Seven neutrons in the 0j15/2 shell with J = 0 and J = 2 pairing: bounds on the ground state

Seven neutrons occupy one j = 15/2 orbit, a finite basis of 16 states. In MeV,
H = −n₀ − n₂,
where n_J counts the pairs of angular momentum J = 0, 2, …, 14. Bound E, the lowest of the 468 levels with any total spin I.

Bounds are rounded outwards (lower ones down, upper ones up), and the certificate's collected terms down. Gaps and percentages come from the printed numbers.

⟨H⟩ depends only on the mean n_J ≥ 0, so minimizing it under any conditions that every state obeys bounds E from below. There are 7·6/2 = 21 pairs, so E ≥ 21·(−1) = −21. That minimum has n₀ = 21.

The square of the rank-k multipole operator (k = 1, …, 15) can't be negative. Recoupled into pairs, it is G_k = 7 + 2 Σ R_k(J) n_J ≥ 0, with R_k(J) = −16{15/2 15/2 J; 15/2 15/2 k} (a 6j symbol). With v particles unpaired (the seniority), the quasi-spin Casimir gives n₀ = (7 − v)(11 − v)/32. The levels divide into 1 with v = 1, 27 with v = 3, 162 with v = 5 and 278 with v = 7, so n₀ ≤ 15/8.

Of these 16 inequalities the minimum violates nine. Each step imposes the violated one that raises the bound most. Only the closest runners-up are named, and bounds come from the unrounded minima.
1. G₁₅ ≈ 7 − 2 n₀ − 1.3725 n₂ − 0.5635 n₄ − 0.1342 n₆ − 0.0175 n₈ − 0.0011 n₁₀ − 3×10⁻⁵ n₁₂ − 2×10⁻⁷ n₁₄ is −35 there. Imposing G₁₅ ≥ 0 gives E ≥ −5.10, at n₂ ≈ 5.10 and n₁₄ ≈ 15.90. In its place, G₁ (which was −35) would give −10.69, G₃ (which was −35) would give −11.03 and G₅ (which was −35) would give −15.22.
2. G₃ = 7 − (881790 n₀ + 642694 n₂ + 194470 n₄ − 236642 n₆ − 400722 n₈ − 164970 n₁₀ + 294294 n₁₂ + 248430 n₁₄)/440895 is −9.39 there. Imposing G₃ ≥ 0 gives E ≥ −5.10, at n₂ ≈ 5.09, n₁₀ ≈ 10.01 and n₁₄ ≈ 5.90. In its place, G₅ (which was −11) would give −5.10, G₄ (which was −2.2) would give −5.10 and G₆ (which was −1.1) would give −5.10.
3. G₁₂ = 7 + (1114350 n₀ − 476330 n₂ + 180550 n₄ + 144670 n₆ − 414330 n₈ − 174930 n₁₀ − 17058 n₁₂ − 330 n₁₄)/557175 is −0.50 there. Imposing G₁₂ ≥ 0 gives E ≥ −5.03, at n₂ ≈ 5.026, n₆ ≈ 0.6752, n₁₀ ≈ 9.156 and n₁₄ ≈ 6.143. In its place, G₁₀ (which was −4.6) would give −5.07.
4. G₁₀ = 7 + (1560090 n₀ − 747270 n₂ + 527850 n₄ − 449190 n₆ + 474810 n₈ − 515014 n₁₀ − 244902 n₁₂ − 12054 n₁₄)/780045 is −4.34 there. Imposing G₁₀ ≥ 0 gives E ≥ −4.93, at n₀ ≈ 0.315, n₂ ≈ 4.61, n₈ ≈ 2.14, n₁₀ ≈ 6.67 and n₁₄ ≈ 7.27. In its place, G₅ (which was −5.4) would give −5.01.
5. G₅ = 7 − (25194 n₀ + 9386 n₂ − 8758 n₄ − 7462 n₆ + 6738 n₈ + 4914 n₁₀ − 9438 n₁₂ + 11154 n₁₄)/12597 is −7.2 there. Imposing G₅ ≥ 0 gives E ≥ −4.87, at n₂ ≈ 4.87, n₆ ≈ 1.96, n₈ ≈ 3.10, n₁₀ ≈ 2.99, n₁₂ ≈ 3.33 and n₁₄ ≈ 4.75.
6. G₁ = 7 − (510 n₀ + 486 n₂ + 430 n₄ + 342 n₆ + 222 n₈ + 70 n₁₀ − 114 n₁₂ − 330 n₁₄)/255 is −0.79 there. Imposing G₁ ≥ 0 gives E ≥ −4.71, at n₂ ≈ 4.70, n₆ ≈ 1.65, n₈ ≈ 3.03, n₁₀ ≈ 3.34, n₁₂ ≈ 3.54 and n₁₄ ≈ 4.75.
Now all 16 hold, and G₁₅ is no longer tight. For a certificate, subtract the conditions with rounded multipliers, collect terms, and give all 21 pairs the lowest coefficient:
H ≥ H − 0.311 G₃ − 0.0753 G₁₂ − 0.00759 G₁₀ − 0.131 G₅ − 0.209 G₁
≥ −5.1373 + 0.1362 n₀ + 0.0209 n₂ + 0.3689 n₄ + 0.0206 n₆ + 0.0207 n₈ + 0.0207 n₁₀ + 0.0206 n₁₂ + 0.0209 n₁₄
≥ −5.1373 + 21·0.0206 ≥ −4.71.
Leaving out one group at a time, the linear program falls to −16.25 without the odd-rank G_k and to −4.83 without the even-rank G_k, and can spare seniority.

Trial states in this sector bound E from above. The one of seniority 1, with n_J ≈ 1.88, 0.80, 1.45, 2.09, 2.73, 3.38, 4.02, 4.66, gives E ≤ −2.67. The best vector in 468 determinants (10 ms), with n_J ≈ 0.37, 2.80, 1.23, 2.40, 2.74, 2.73, 3.84, 4.90, gives E ≤ −3.16. The best vector's excess of 1.55 MeV over −4.71 comes from the certificate's terms (multiplier times value in the unrounded state), led by 0.3483·1.23 for n₄ (28%), 0.311·1.13 for G₃ (23%), 0.131·2.47 for G₅ (21%), 0.0753·3.35 for G₁₂ (16%) and 0.209·0.561 for G₁ (8%).

For O of the form a†a†a† (T1) or a†a†a (T2), the three-body terms of O†O + OO† ≥ 0 cancel, which leaves 40 matrix conditions on the n_J, of size ≤ 8. Step 6 violates 22, above all T2 at rank 9/2. That one implies −44 n₀ − 76 n₂ + 126 n₄ + 94 n₆ − 36 n₈ − 11 n₁₀ + 67 n₁₂ − 42 n₁₄ ≥ 0, where step 6 has −310, and this cut alone gives −4.23. With all 40, a minimum (uncertified) has n_J ≈ 1.60, 1.98, 0.38, 1.11, 2.87, 4.88, 5.51, 2.68.
conditions | E ≥ | gap | time
sum rules | −21.00 | 845% | <1 ms
linear program | −4.71 | 73% | 2 ms
+ T1 | −4.50 | 64% | 20 ms
+ T2 | −3.58 | 20% | 50 ms
Gaps to the upper bound are shares of the 2.11 MeV of binding below −1.05, the mean energy of all states. So −3.58 ≤ E ≤ −3.16 MeV, with the lower bound from the T2 row, whose own certificate isn't printed.

Adding ⟨H⟩ ≤ −3.16 and extremizing each n_J encloses its mean in the true lowest state.
J | linear program | + T1, T2
0 | 0.00 to 1.88 | 0.00 to 1.88
2 | 1.28 to 4.71 | 1.28 to 3.41
4 | 0.00 to 3.84 | 0.11 to 2.00
6 | 0.00 to 7.00 | 0.41 to 4.09
8 | 0.00 to 8.09 | 1.41 to 4.67
10 | 0.00 to 10.22 | 1.18 to 6.89
12 | 0.00 to 10.44 | 2.39 to 6.90
14 | 0.00 to 8.71 | 1.75 to 6.19
An average state has n₂ = 7/8, so the lowest one has at least 1.4 times as many J = 2 pairs.